A two-dimensional exciton near a dielectric interface in a magnetic field

At the distance d = 1 begins a medium with 1/9 times the permittivity, so v = 1/r + 0.8/√(r² + 4). In excitonic units the relative motion in the continuum plane has H = −½∇² + V, with V = −v + 0.005r² for equal masses and zero pseudomomentum in a field B = 0.2. Enclose E, the lowest level with angular momentum m = 0.

Bounds are rounded outwards (lower ones down, upper ones up), and coefficients so as to lower each tangent and raise the parabola. Gaps and percentages come from the printed numbers.

Near 0, v ≈ 1/r + 0.4, and far out v ≈ 1.8/r − 1.6/r³. Since V ≥ −1.8/r, the Coulomb level with no nodes, n = 1/2, gives E ≥ −1.8²/(2·0.5²) = −162/25. V is convex in 1/r, so it lies above its tangent at r = 0.25, −0.39 − 1.002/r. Hence E ≥ −0.39 − 1.002²/(2·0.5²) ≥ −2.399. V is concave in r², so it lies below the parabola −1.973 + 0.6251r² that touches at r = 0.95. Its frequency is ω = √1.2502, so E ≤ −1.973 + ω ≤ −0.854.

The positive function ψ = (r + 29)^(20.59) exp(−2.71r) has
  Hψ/ψ = V − 3.67205 + 1/r + 56.1539/(r + 29) − 201.67905/(r + 29)².
Interval arithmetic shows that this exceeds −2.4 everywhere, so by Barta's theorem E does too.
Some values, each from the unrounded v:
r | r·v | V | tangent | parabola | Hψ/ψ
0.01 | 1.00 | −100 | −101 | −1.97 | −2.38
0.05 | 1.02 | −20.4 | −20.4 | −1.97 | −2.38
0.1 | 1.04 | −10.4 | −10.4 | −1.97 | −2.38
0.2 | 1.08 | −5.40 | −5.40 | −1.95 | −2.38
0.4 | 1.16 | −2.89 | −2.90 | −1.87 | −2.39
0.5 | 1.19 | −2.39 | −2.39 | −1.82 | −2.39
0.7 | 1.26 | −1.80 | −1.82 | −1.67 | −2.39
1 | 1.36 | −1.35 | −1.39 | −1.35 | −2.38
2 | 1.57 | −0.763 | −0.891 | 0.527 | −2.33

Temple's E ≥ ⟨H⟩ − variance/(ρ − ⟨H⟩) needs a floor ρ under all but one level of m = 0. The tangent at r = 1.7, with n = 3/2, gives −0.134 − 1.267²/(2·1.5²) ≥ −0.491. That is used as ρ. The trial φ = (1 − 0.2r)exp(−1.8r) has Hφ = (−1.96 + 0.324r)exp(−1.8r) + (V + 1/r)φ, so ⟨H⟩ ≈ 2.04698 − 4.43134 + 0.00179 = −2.38257, the first term being kinetic, with variance 1.63e-4. Subtracting 1.63e-4/1.89 gives E ≥ −2.383.

Lehmann's and Ritz's bounds from (1 + (α − 2)r)exp(−αr), with a geometric sequence of α chosen afresh in each row. The moments (uncertified) are Ritz's, and the variance is that of the mixture with the highest Temple bound. Gaps are relative to the last ⟨v⟩.
functions | first α | ratio | ⟨r⟩ | ⟨v⟩ | variance | lower | upper | gap/⟨v⟩ | seconds, given the α
1 | 1.8 | – | 0.491 | 4.43 | 1.6e-4 | −2.382658 | −2.382571 | 2.0e-5 | 0.02
2 | 2.3 | 1.2 | 0.494 | 4.41 | 1.2e-6 | −2.38263132 | −2.38263091 | 9.3e-8 | 0.02

So −2.38263132 ≤ E ≤ −2.38263091. Half of the variance comes from r < 1.1 with one function, and from r < 1.0 with 2. Relative to ⟨v⟩, the earlier lower bounds fall short of the best upper one by 93% (Coulomb), 0.37% (tangent) and 0.39% (Barta).

Some low levels:
m, level | tangent | parabola | lower | upper
0, 1 | −2.399 | −0.854 | −2.3827 | −2.3826
1, 1 | −0.491 | −0.298 | −0.4454 | −0.4453
0, 2 | −0.491 | −0.0675 | −0.4045 | −0.4044
2, 1 | −0.1692 | −0.0675 | −0.1289 | −0.1288
1, 2 | −0.1692 | 0.0953 | −0.0571 | −0.0570
0, 3 | −0.1692 | 0.2336 | −0.0202 | −0.0201
So 2p lies at least 0.0408 below 2s.